Electron capture from hydrogen (n = 1) into Ca¹⁹⁺ (n = 12)

An electron in ℝ³ has H = −½Δ − 20/r_A − 1/r_B in atomic units, with A and B fixed R apart. In ξ = (r_A+r_B)/R and η = (r_B−r_A)/R, the level 12oσ of CaH²⁰⁺ has axial angular momentum m = 0, no node in ξ and 11 nodes in η, and 13qσ has one more in η (the names are those of the united atom). How close do their energies E come for 18 ≤ R ≤ 25?

Bounds are rounded outwards (lower ones down, upper ones up). Percentages and the tables' bounds on the gap come from the printed numbers.

A's n = 12 parabolic state with n₁ = 0, n₂ = 11 has E ≈ −25/18 − 1/R − 99/(10R²) − 5247/(50R³), and B's n = 1 state with n₂ = 0 has E ≈ −1/2 − 20/R. To order 1/R these uncertified curves meet at 19/(8/9) = 21.4, and with all their terms at 20.6. Their combinations have 11 + 0 = 11 or 12 nodes in η.

With E = −2p²/R², 2r_Ar_B(H−E) is the sum of X = −∂(ξ²−1)∂ + p²(ξ²−1) − 21Rξ on ξ > 1 and Y = −∂(1−η²)∂ + p²(1−η²) − 19Rη on |η| < 1. Both levels use X's lowest eigenvalue α, with Y's twelfth or 13th β. Those never coincide, so 12oσ and 13qσ can't cross. As α + β grows with p and vanishes at a level, the level is above a trial energy exactly when α + β > 0 there. On Laguerre and Legendre series, X and Y are diagonal plus a sum of squares. Dropping the squares beyond a cut gives exact floors under α and β, and zeroing the coefficients beyond it gives ceilings.
At R = 20.33 and p = 17.55, 12oσ has α ≤ −405.5 and β ≤ 405.2, so α + β ≤ −0.3, and 13qσ has α ≥ −405.6 and β ≥ 405.9, so α + β ≥ 0.3. In Y, 308.0(1−η²) − 386.3η crests at η = −0.63 with the value 429.1, 24.0 above 12oσ's β ≈ 405.1, so the electron has to tunnel from B to A.

At 20.33, cuts at N Laguerre and L Legendre terms give:
N | L | 12oσ | 13qσ | apart by at least | time
3 | 26 | [−2.10, −1.48] | [−1.75, −1.42] | overlap | 20 ms
3 | 29 | [−1.528, −1.491] | [−1.508, −1.477] | overlap | 20 ms
3 | 32 | [−1.510, −1.494] | [−1.497, −1.485] | overlap | 20 ms
4 | 32 | [−1.4960, −1.4947] | [−1.4867, −1.4856] | 0.008 | 20 ms
4 | 35 | [−1.49504, −1.49494] | [−1.48595, −1.48582] | 0.00899 | 20 ms
5 | 35 | [−1.49496, −1.49494] | [−1.48584, −1.48582] | 0.0091 | 20 ms

From 18 to 25 the two trade places. The last column has each one's probability (uncertified) of being on B's side of the crest in Y's potential.
R | 12oσ | 13qσ | gap ≤ | on B
18 | [−1.63, −1.62] | [−1.53, −1.52] | 0.11 | 0.94, 0.06
19.7 | [−1.524, −1.523] | [−1.497, −1.496] | 0.028 | 0.91, 0.08
20.1 | [−1.504, −1.503] | [−1.491, −1.490] | 0.014 | 0.78, 0.21
20.33 | [−1.494950, −1.494949] | [−1.485831, −1.485830] | 0.00912 | 0.42, 0.57
20.5 | [−1.491, −1.490] | [−1.480, −1.479] | 0.012 | 0.15, 0.84
21 | [−1.485, −1.484] | [−1.458, −1.457] | 0.028 | 0.01, 0.98
25 | [−1.46, −1.45] | [−1.31, −1.30] | 0.16 | <0.01, >0.99

A table says nothing between its rows, but the product RE falls as R grows, by the virial theorem. So on a stretch [x, y] the gap is at least (y × 13qσ's floor at y − x × 12oσ's ceiling at x)/y. For instance,
on [22.8, 25], (22.8×1.46 − 25×1.31)/25 ≥ 0.0215;
on [21.7, 22.8], (21.7×1.477 − 22.8×1.381)/22.8 ≥ 0.0247;
on [21.08, 21.7], (21.08×1.483 − 21.7×1.427)/21.7 ≥ 0.0136;
on [20.378, 20.46], (20.378×1.4935 − 20.46×1.4813)/20.46 ≥ 0.00621;
on [20.305, 20.378], (20.305×1.4957 − 20.378×1.4843)/20.378 ≥ 0.00604;
on [20.224, 20.305], (20.224×1.4986 − 20.305×1.4866)/20.305 ≥ 0.00602;
on [18.53, 19.49], (18.53×1.589 − 19.49×1.5)/19.49 ≥ 0.0107;
on [18, 18.53], (18×1.622 − 18.53×1.514)/18.53 ≥ 0.0616.
14 stretches prove a gap of at least 0.00500, 30 stretches (0.7 s) prove 0.00850, and 61 stretches (1.5 s) prove 0.00900. So the least gap is in [0.00900, 0.00912], which fixes it to 1.3%; its top end is 1.8% of hydrogen's n = 1 binding energy.

The slopes of the two series differ by 19/R² − 19.8/R³ − 315/R⁴ = 0.0419 at R = 20.3. With that, Landau–Zener theory (no bound) gives even odds of capture in one passage at the radial speed π(0.00912)²/(2 ln 2 × 0.0419) = 0.0045.